Proving Temple's hypothesis for ¹A′, ³A′ and ³A″ in He₂H³⁺ (isosceles triangle with apex angle 90°, R = 1.25 bohr)

Two electrons move in the continuum around fixed nuclei: He(1) and H are each a distance R from He(2), at an angle of 90°, where R = 1.25. In atomic units Ĥ = h₁ + h₂ + 1/r₁₂, with h = −∇²/2 − 2/r_He(1) − 2/r_He(2) − 1/r_H. Energies omit the nuclear repulsion, 2/1.25 + 4/1.25 + 2/1.768 ≈ 5.931. The point group is Cs, with He(1) at (0.79, 0, 0), He(2) at (−0.40, −0.40, 0) and H at (−0.79, 0.79, 0). In each of the sectors ¹A′ (totally symmetric), ³A′ and ³A″ (transforming like z), the levels are E₀ ≤ E₁ ≤ …, with each multiplet counted once. How much repulsion must a bound on E₁ keep for Temple's inequality to bound E₀?

Bounds are rounded outwards (lower ones and ρ down, upper ones up). Gaps and widths come from the printed numbers, and the gaps are rounded up.

For a normalized ψ of K symmetrized correlated Gaussians, λ = ⟨Ĥ⟩ is an upper bound and r = (Ĥ − λ)ψ is the residual. If λ < ρ ≤ E₁, then (Ĥ − E₀)(Ĥ − ρ) ≥ 0, which gives Temple's E₀ ≥ λ − ‖r‖²/(ρ − λ). Even with half its kinetic energy, h is certified to stay above −6.8. So with T the electrons' kinetic energy and any s > 0, Ĥ + c ≥ (T + s)/2 for c = 13.6 + s/2. Dividing the product by Ĥ + c discounts the residual's short wavelengths, and gives the weighted bound E₀ ≥ λ − μ(ρ + c)/(ρ − λ) for a certified μ ≥ 2⟨r|(T + s)⁻¹|r⟩. Both norms are rounded up far enough to cover the rounding of λ.

The states of h below −0.57 are counted by the eigenvalues above 1 of its Birman–Schwinger kernel. Expanding that in 1950 Sturmians, with a bound on the rest, shows that eigenvalue number 31 is at most 0.968, so there are only 30: 20×a′ + 10×a″. Gaussian orbitals |i⟩ approximate those, and 5×a′ + 3×a″ more, marked °, allow for correlation. Bounds on their residuals prove h ≥ Σ eᵢ|i⟩⟨i| − 0.57(1 − P), where P projects on all 38. These are the main ones used below, with their radius about the centre of charge, their mean inverse distance from each kind of centre (which shows where they sit) and their e:

orbital | √⟨r²⟩ | ⟨1/r_He(1)⟩ | ⟨1/r_He(2)⟩ | ⟨1/r_H⟩ | e
1a′ | 0.881 | 1.36 | 1.64 | 0.78 | −4.707
2a′ | 1.13 | 1.62 | 1.30 | 0.70 | −3.443
3a′ | 1.44 | 0.67 | 0.90 | 1.22 | −2.579
1a″ | 1.57 | 0.72 | 0.77 | 0.61 | −2.200
4a′ | 2.1 | 0.59 | 0.69 | 0.52 | −1.837
5a′ | 2.2 | 0.66 | 0.54 | 0.62 | −1.533
7a′ | 2.7 | 0.56 | 0.51 | 0.40 | −1.358
2a″ | 2.3 | 0.54 | 0.52 | 0.49 | −1.355
3a″ | 2.5 | 0.45 | 0.49 | 0.47 | −1.269
9a′ | 3.2 | 0.38 | 0.44 | 0.48 | −1.192
4a″ | 3.4 | 0.39 | 0.41 | 0.35 | −1.103
7a″ | 4.6 | 0.30 | 0.29 | 0.28 | −0.763
16a′ | 4.9 | 0.30 | 0.29 | 0.25 | −0.759
19a′ | 5.5 | 0.24 | 0.26 | 0.27 | −0.694
24a′° | 2.6 | 1.31 | 1.05 | 0.52 | −0.211

Without repulsion a configuration has its bare energy, the sum of its e. A state with an electron outside P is only known to lie above −4.707 − 0.57 = −5.277, a ceiling on every bound from these orbitals. Bazley's projection restores part of the repulsion: by Cauchy–Schwarz, 1/r₁₂ is at least the operator that is (Q r₁₂ Q)⁻¹ on a set Q of configurations and 0 elsewhere, so that replacement lowers every level. A bound is set either by an eigenvalue of the matrix inside Q or by something left outside. Q starts from the lowest two configurations. Each later step adds the lowest one outside if that holds the bound down, and otherwise the one that gains most at that step. The first few give a certificate: with their bare energies D on a diagonal and a rounded matrix M ≥ Q r₁₂ Q, completing squares in D + M⁻¹ − x leaves as many negative ones as there are eigenvalues below x. That is done with the exact M⁻¹ and shown rounded, without terms under 0.0005, and rounding M and x can leave it a little below the table's row for the same configurations. The conclusions use each table's last row, and not these short certificates. Each table also shows how far below λ the two bounds on E₀ fall with that ρ, rounded up.

¹A′ has 25·26/2 (a′⊗a′) + 13·14/2 (a″⊗a″) = 416 configurations. With K = 256 (38 s), λ = −8.3324145, ‖r‖² = 0.136, s = 2, c = 14.6 and μ = 1.13×10⁻⁵.

added to Q | its bare energy | ρ set by | ρ | ρ − λ | Temple gap | weighted gap
nothing |  | 1a′ 2a′ | −8.150 | 0.1824145 | 0.746 | 0.0003996
(1a′)² | −4.707 − 4.707 = −9.414 | 1a′ 2a′ | −8.150 | 0.1824145 | 0.746 | 0.0003996
1a′ 2a′ | −4.707 − 3.443 = −8.150 | 1a′ 3a′ | −7.286 | 1.0464145 | 0.130 | 0.0000790
1a′ 3a′ | −4.707 − 2.579 = −7.286 | Q's matrix | −7.162 | 1.1704145 | 0.117 | 0.0000719
1a′ 7a′ | −4.707 − 1.358 = −6.065 | Q's matrix | −7.147 | 1.1854145 | 0.115 | 0.0000711
1a′ 24a′° | −4.707 − 0.211 = −4.918 | Q's matrix | −7.133 | 1.1994145 | 0.114 | 0.0000704
1a′ 16a′ | −4.707 − 0.759 = −5.466 | Q's matrix | −7.124 | 1.2084145 | 0.113 | 0.0000700
all 416 |  | Q's matrix | −7.031 | 1.3014145 | 0.105 | 0.0000658

Dropping the repulsion already gives ρ > λ. For the first three, with x = −7.164:

rows of M | rows of M⁻¹, to four decimals | diagonal of D + M⁻¹ − x
1.113  −0.041  −0.113 | 0.9071  0.0408  0.0702 | −1.3429
−0.041  1.015  −0.060 | 0.0408  0.9894  0.0428 | 0.0034
−0.113  −0.060  1.496 | 0.0702  0.0428  0.6755 | 0.5535

The quadratic form is about −1.343(v₁ − 0.030v₂ − 0.052v₃)² + 0.557(v₃ + 0.081v₂)² + 0.0010v₂². Outside Q nothing is below (2a′)² at −6.886, so E₁ ≥ −7.164, against the table's −7.162.

³A′ has 25·24/2 (a′⊗a′) + 13·12/2 (a″⊗a″) = 378 configurations. With K = 256 (39 s), λ = −7.438821, ‖r‖² = 0.163, s = 2, c = 14.6 and μ = 1.27×10⁻⁵.

added to Q | its bare energy | ρ set by | ρ | ρ − λ | Temple gap | weighted gap
nothing |  | 1a′ 3a′ | −7.286 | 0.152821 | 1.07 | 0.000608
1a′ 2a′ | −4.707 − 3.443 = −8.150 | 1a′ 3a′ | −7.286 | 0.152821 | 1.07 | 0.000608
1a′ 3a′ | −4.707 − 2.579 = −7.286 | Q's matrix | −6.706 | 0.732821 | 0.223 | 0.000137
3a′ 4a′ | −2.579 − 1.837 = −4.416 | Q's matrix | −6.697 | 0.741821 | 0.220 | 0.000136
1a′ 9a′ | −4.707 − 1.192 = −5.899 | Q's matrix | −6.689 | 0.749821 | 0.218 | 0.000134
2a′ 5a′ | −3.443 − 1.533 = −4.976 | Q's matrix | −6.687 | 0.751821 | 0.217 | 0.000134
1a′ 19a′ | −4.707 − 0.694 = −5.401 | Q's matrix | −6.685 | 0.753821 | 0.217 | 0.000134
all 378 |  | Q's matrix | −6.661 | 0.777821 | 0.210 | 0.000130

Dropping the repulsion already gives ρ > λ. For the first three, with x = −6.698:

rows of M | rows of M⁻¹, to four decimals | diagonal of D + M⁻¹ − x
1.563  −0.038  0.020 | 0.6402  0.0135  −0.0035 | −0.8118
−0.038  1.725  −0.275 | 0.0135  0.5899  0.0621 | 0.0019
0.020  −0.275  2.606 | −0.0035  0.0621  0.3903 | 2.6723

The quadratic form is about 2.672(v₃ − 0.001v₁ + 0.023v₂)² − 0.812(v₁ − 0.017v₂)² + 0.0007v₂². Outside Q nothing is below 1a′ 4a′ at −6.544, so E₁ ≥ −6.698, against the table's −6.697.

³A″ has 25·13 (a′⊗a″) = 325 configurations. With K = 256 (62 s), λ = −6.276544, ‖r‖² = 0.0963, s = 5, c = 16.1 and μ = 2.94×10⁻⁵.

added to Q | its bare energy | ρ set by | ρ | ρ − λ | Temple gap | weighted gap
nothing |  | 1a′ 2a″ | −6.062 | 0.214544 | 0.449 | 0.001376
1a′ 1a″ | −4.707 − 2.200 = −6.907 | 1a′ 2a″ | −6.062 | 0.214544 | 0.449 | 0.001376
1a′ 2a″ | −4.707 − 1.355 = −6.062 | 1a′ 3a″ | −5.976 | 0.300544 | 0.321 | 0.000991
1a′ 3a″ | −4.707 − 1.269 = −5.976 | 1a′ 4a″ | −5.810 | 0.466544 | 0.207 | 0.000649
1a′ 4a″ | −4.707 − 1.103 = −5.810 | 2a′ 1a″ | −5.643 | 0.633544 | 0.153 | 0.000486
2a′ 1a″ | −3.443 − 2.200 = −5.643 | Q's matrix | −5.635 | 0.641544 | 0.151 | 0.000480
1a′ 7a″ | −4.707 − 0.763 = −5.470 | Q's matrix | −5.629 | 0.647544 | 0.149 | 0.000476
all 325 |  | Q's matrix | −5.612 | 0.664544 | 0.145 | 0.000464

Dropping the repulsion already gives ρ > λ. For the first three, with x = −5.636:

rows of M | rows of M⁻¹, to four decimals | diagonal of D + M⁻¹ − x
1.762  −0.022  −0.081 | 0.5684  0.0052  0.0184 | −0.7026
−0.022  2.339  0.023 | 0.0052  0.4276  −0.0038 | 0.0016
−0.081  0.023  2.502 | 0.0184  −0.0038  0.4003 | 0.0603

The quadratic form is about −0.703(v₁ − 0.007v₂ − 0.026v₃)² + 0.0608(v₃ − 0.060v₂)² + 0.0014v₂². Outside Q nothing is below 1a′ 4a″ at −5.810, so E₁ ≥ −5.81.

Below, E₀ is enclosed by λ and the smallest gap. Separate Ritz calculations bound E₁ from above. The width of E₀'s enclosure is given relative to the ionization energy (the ion's ground energy, from a separate trial function, less this level's upper bound: −4.706 + 8.332 = 3.626 for ¹A′, −4.706 + 7.438 = 2.732 for ³A′, −4.706 + 6.276 = 1.570 for ³A″).

sector | leading configurations of E₀ → E₁ (uncertified) | E₀ | width | E₁ | E₁ − E₀
¹A′ | (1a′)² (97%) → 1a′ 2a′ (93%) | [−8.3324803, −8.3324145] | 0.0018% | [−7.031, −6.949] | [1.301, 1.384]
³A′ | 1a′ 2a′ (99%) → 1a′ 3a′ (98%) | [−7.438951, −7.438821] | 0.0048% | [−6.661, −6.636] | [0.777, 0.803]
³A″ | 1a′ 1a″ (97%) → 1a′ 2a″ (92%) | [−6.277008, −6.276544] | 0.030% | [−5.612, −5.595] | [0.664, 0.683]

The second Ritz value of ψ's Gaussians, −6.620 in ³A′ and −5.566 in ³A″, is above E₁ and would be a false ρ. The lowest triplet is ³A′, as the same methods give ³A″ ≥ −6.277008.